Casimir inequalities for a spin-(1, 1, ½) Heisenberg strip with three sites, one triangle and one pendant spin per cell

Each cell n ∈ ℤ has spins aₙ, bₙ and cₙ of lengths 1, 1 and ½ (ħ = 1), and

H = Σₙ [aₙ·bₙ + aₙ·cₙ + cₙ·aₙ₊₁ + aₙ·aₙ₊₁].

Bound the ground-state energy per cell, e, in exact rationals by adding angular momenta.

Bounds and percentage ranges are rounded outwards (lower ends down, upper ends up), but a fraction's decimal after ≈ is rounded to the nearest. The gap and percentages come from the printed bounds.

Averaged over n, let x = ⟨aₙ·bₙ⟩, y = ⟨aₙ·cₙ + cₙ·aₙ₊₁⟩/2 and z = ⟨aₙ·aₙ₊₁⟩, so that e = x + 2y + z. A block here is two groups of spins, with one coupling inside each and one between them. The pairs in a group of total length A add up to [A(A + 1) − Σs(s + 1)]/2, and groups of lengths A ≥ B have a scalar product in [−B(A + 1), AB]. A block's lowest level, averaged over its images under the lattice's symmetries, is a linear inequality on the means, and a linear program combines these.

Single bonds give x ≥ −2, y ≥ −1 and z ≥ −2, so e ≥ −2 − 2 − 2 = −6.

Blocks of three spins:
- (a₁ + c₁ + a₂)² ≥ 3/4 (spin ½ or more) puts its three pairs' sum at or above (3/4 − 2×2 − 3/4)/2, so 2y + z ≥ −2 (the last optimum had −4).
Then e = x + (2y + z) ≥ −2 − 2 = −4. An optimal point is x = −2, y = −1/2, z = −1. Such blocks of four, five or six gain nothing in x, y and z alone.

Bring in the uncoupled p = ⟨bₙ·cₙ + cₙ·bₙ₊₁⟩/2, which must cancel in the end:
- With a₁ + c₁ of length ½ or 3/2, (a₁ + c₁)·(b₁ + a₂) + 2 a₁·c₁ is at least −3/2 − 2 = −7/2 or −9/2 + 1 = −7/2, so x + 3y + z + p ≥ −7/2.
- With a₁ + b₁ of length 0, 1 or 2, −2 c₁·(a₁ + b₁) + a₁·b₁ is at least 0 − 2 = −2, −1 − 1 = −2 or −2 + 1 = −1, so x − 2y − 2p ≥ −2.
- a₂·(a₁ + b₂ + a₃) ≥ −1×(3 + 1), so x + 2z ≥ −4.
- b₁·c₁ ≤ ½×1, so p ≤ 1/2.
Then e = (3/4)(x + 3y + z + p) + (1/8)(x − 2y − 2p) + (1/8)(x + 2z) − (1/2)p ≥ −21/8 − 1/4 − 1/2 − 1/4 = −29/8 = −3.625. An optimal point is x = −7/4, y = −3/8, z = −9/8, p = 1/2.

Bring in the uncoupled q = ⟨aₙ·bₙ₊₁ + bₙ·aₙ₊₁⟩/2, which must cancel in the end:
- With b₁ + c₁ + a₂ of length ½, 3/2 or 5/2, 5 a₁·(b₁ + c₁ + a₂) + 2 (b₁·c₁ + b₁·a₂ + c₁·a₂) is at least −5 − 4 = −9, −25/2 − 1 = −27/2 or −35/2 + 4 = −27/2, so 5x + 7y + 5z + 2p + 2q ≥ −27/2.
- With a₁ + c₁ and b₁ + a₂ of lengths (½, 0), (½, 1), (½, 2), (3/2, 0), (3/2, 1) or (3/2, 2), 4 (a₁ + c₁)·(b₁ + a₂) + 8 a₁·c₁ + b₁·a₂ is at least −10, −13, −13, 2, −7 or −13, so 4x + 12y + 4z + 4p + q ≥ −13.
- With c₁ + a₂ of length ½ or 3/2, −3 b₁·(c₁ + a₂) + 2 c₁·a₂ is at least −3/2 − 2 = −7/2 or −9/2 + 1 = −7/2, so 2y − 3p − 3q ≥ −7/2.
Then e = (7/45)(5x + 7y + 5z + 2p + 2q) + (1/18)(4x + 12y + 4z + 4p + q) + (11/90)(2y − 3p − 3q) − (1/6)p ≥ −21/10 − 13/18 − 77/180 − 1/12 = −10/3 ≈ −3.3333. An optimal point is x = −2, y = −1/2, z = −1/3, p = 1/2, q = 1/3.

All two-group blocks of up to six among seven consecutive spins (ordered a₁, b₁, c₁, a₂, …), with 13 unknowns, give e ≥ −943/286 ≈ −3.2972 from 10 inequalities, a separate certificate that is not printed. The uncoupled p and q were picked with hindsight, by trying subsets of the means in this program's certificate.

From above, take products of blocks in which two groups at full length are coupled to their least total spin. The projection theorem gives the moments, and a bond between blocks has their product. Periods of 1, 2 and 3 cells were searched.
- Single spins, repeated every two cells: point a₁, c₁, b₂, c₂ up and b₁, a₂ down. Then x = −1, y = (−2×1/2 + 2×1/2)/4 = 0 and z = −1, so e ≤ −2.
- Pairs: nothing lower was found.
- Up to five spins, repeated every two cells: couple b₁ + c₁ (spin 3/2) with a₁ to total spin ½, pointing up, so that ⟨a₁·b₁⟩ = −5/3, ⟨a₁·c₁⟩ = −5/6, ⟨bᶻ₁⟩ = 5/9, ⟨cᶻ₁⟩ = 5/18 and ⟨aᶻ₁⟩ = −1/3; likewise b₂ + c₂ with a₂, pointing down. Then x = −5/3, y = (2×5/54 − 2×5/6)/4 = −10/27 and z = −1/9, so e ≤ −68/27 ≈ −2.5185.

Numerically, locally translation-invariant density matrices on 8 spins certify e ≥ −2.965 (0.9 s for the best cluster tried), and a matrix-product state of bond dimension 32 certifies e ≤ −2.897 (2 s). The gap between the rational bounds −943/286 (from all two-group blocks) and −68/27 is 0.779, about 27% of |e| ≈ 2.897. By the numerical bounds, the rational lower bound's own error is 42 to 52% of that gap.

The matrix-product state has x = −1.6159, y = −0.2964, z = −0.6884, p = 0.2310 and q = 0.5704 (uncertified). Its excess over −10/3 is the sum of each inequality's slack times its multiplier:

inequality | slack | multiplier | product
5x + 7y + 5z + 2p + 2q ≥ −27/2 | 1.5065 | 7/45 | 0.2343
4x + 12y + 4z + 4p + q ≥ −13 | 1.7204 | 1/18 | 0.0956
2y − 3p − 3q ≥ −7/2 | 0.5030 | 11/90 | 0.0615
p ≤ 1/2 | 0.2690 | 1/6 | 0.0448

These products, from the rounded means, add up to 0.4362.

With coupling J on the z bonds, e = x + 2y + Jz. Keep to coupled pairs. Other blocks then matter too:
- a₁·(b₁ + c₁) ≥ −1×(3/2 + 1), so x + y ≥ −5/2.
- With a₁ + a₂ of length 0, 1 or 2, 4 c₁·(a₁ + a₂) + a₁·a₂ is at least 0 − 2 = −2, −4 − 1 = −5 or −6 + 1 = −5, so 8y + z ≥ −5.
- a₂·(c₁ + b₂ + c₂) ≥ −1×(2 + 1), so x + 2y ≥ −3.
- a₂·(a₁ + a₃) ≥ −1×(2 + 1), so z ≥ −3/2.

J | optimal x, y, z | e ≥
0 to 3 | −2, −1/2, −1 | −3 − J
3 to 4 | −1, −1/4, −3/2 | −3/2 − (3/2)J